Seven quantum particles joined as a network of 12 bonds: bounds from springs

Seven distinguishable particles of mass 1 move in the two-dimensional continuum at zero total momentum. They are bonded along 12, 13, 14, 15, 16, 17, 23, 45, 46, 47, 56, 57, and H = Σpᵢ²/2mᵢ + Σ_bonds v(r), with ħ = 1. Bound the ground-state energy E for v = −1/r and v = r⁶.

Bounds are rounded outwards (lower ones down, upper ones up), and the constants in their formulas in the safe direction. Percentages come from the printed numbers.

If the kinetic energy is at least Σap², with each p conjugate to its bond, then E is at least the sum of the lowest levels e(a) of ap² + v. The naive split divides each particle's 1/2m equally among its bonds. Any springs kr²/2 on the bonds give a split that wastes nothing: if their ground state has ⟨r²⟩ = D on a bond, then a = kD²/2 and p = Σₗ⟨rₗ·r⟩pₗ/⟨r²⟩ (optimized Hall–Post). In the tables D, a and e are rounded down in turn, and sums count each bond of a row. For k = 1 the normal modes' z = ω² solve (z − 1)(z − 3)²(z − 5)²(z − 7) = 0, and are 1, 3, 3, 5, 5, 7, so Σω = ΣD ≈ 11.58.
bonds | naive a | D | a
12, 13 | 1/12 + 1/4 = 1/3 | 1.06296 | 0.56494
14, 15 | 1/12 + 1/8 = 5/24 | 0.85970 | 0.36954
16, 17 | 1/12 + 1/6 = 1/4 | 0.92477 | 0.42759
23 | 1/4 + 1/4 = 1/2 | 1.15470 | 0.66666
45 | 1/8 + 1/8 = 1/4 | 0.89442 | 0.39999
46, 47, 56, 57 | 1/8 + 1/6 = 7/24 | 0.95949 | 0.46031

For v = −1/r, scaling gives e(a) = −1/a. The best springs obey k ∝ 1/D^(3/2), solved by iteration (0.06 s) and rounded.
bond | naive e | e at k = 1 | tuned k | D | a | e
12 (×2) | −3.000 | −1.771 | 0.41 | 1.6477 | 0.5565 | −1.797
14 (×2) | −4.800 | −2.707 | 1 | 0.9082 | 0.4124 | −2.425
16 (×2) | −4.000 | −2.339 | 0.85 | 1.0106 | 0.4340 | −2.305
23 | −2.000 | −1.501 | 0.31 | 1.9706 | 0.6019 | −1.662
45 | −4.000 | −2.501 | 0.95 | 0.9407 | 0.4203 | −2.380
46 (×4) | −3.429 | −2.173 | 0.81 | 1.0435 | 0.4410 | −2.268
Summing over bonds gives E ≥ −43.316 (naive), −26.328 (k = 1) and −26.168 (tuned k). Parabolas α + 1.79 kr²/2 that touch v lie above it, so envelope theory gives Σα + Σω ≤ −19.613 + 9.772 × √1.79, and E ≤ −6.538. A Gaussian with variances sD has ⟨H⟩ ≤ 2.4429/s − 14.168/√s, so E ≤ −20.542 at s = 0.119. Write it as exp(−ρ²/4s). Any function of this hyperradius ρ sees at most −0.81430∇² − 45.935/ρ in 12 dimensions, the operator that reproduces those terms, so E ≤ −21.414.
Thus −26.168 ≤ E ≤ −21.414. Relative to the best upper bound, the three splits fall short by 102%, 23% and 22%, and the envelope misses by 69%. Tuning the springs closes 3% of the gap left at k = 1.

For v = r⁶, scaling gives e(a) ≥ 2.60938 a^(3/4). The best springs obey k ∝ D², solved by iteration (0.06 s) and rounded.
bond | naive e | e at k = 1 | tuned k | D | a | e
12 (×2) | 1.144 | 1.7003 | 0.9 | 1.11762 | 0.56208 | 1.6938
14 (×2) | 0.804 | 1.2367 | 0.71 | 0.98510 | 0.34449 | 1.1733
16 (×2) | 0.922 | 1.3797 | 0.79 | 1.03843 | 0.42594 | 1.3757
23 | 1.551 | 1.9251 | 1 | 1.17444 | 0.68965 | 1.9747
45 | 0.922 | 1.3124 | 0.75 | 1.01665 | 0.38759 | 1.2817
46 (×4) | 1.035 | 1.4582 | 0.83 | 1.06937 | 0.47457 | 1.4919
Summing over bonds gives E ≥ 12.353 (naive), 17.7037 (k = 1) and 17.7096 (tuned k). Parabolas α + 2.87 kr²/2 that touch v lie below it, so envelope theory gives Σα + Σω ≥ −5.944 + 10.538 × √2.87, and E ≥ 11.908. A Gaussian with variances sD has ⟨H⟩ ≤ 2.6347/s + 696.28 s³, so E ≤ 18.641 at s = 0.188. Functions of its hyperradius see at most −0.87824∇² + 0.25904 ρ⁶ in 12 dimensions, so E ≤ 18.327.
Thus 17.7096 ≤ E ≤ 18.327. Relative to the best upper bound, the three splits fall short by 33%, 3.4% and 3.4%, and the envelope misses by 35%. Tuning the springs closes under 1% of the gap left at k = 1.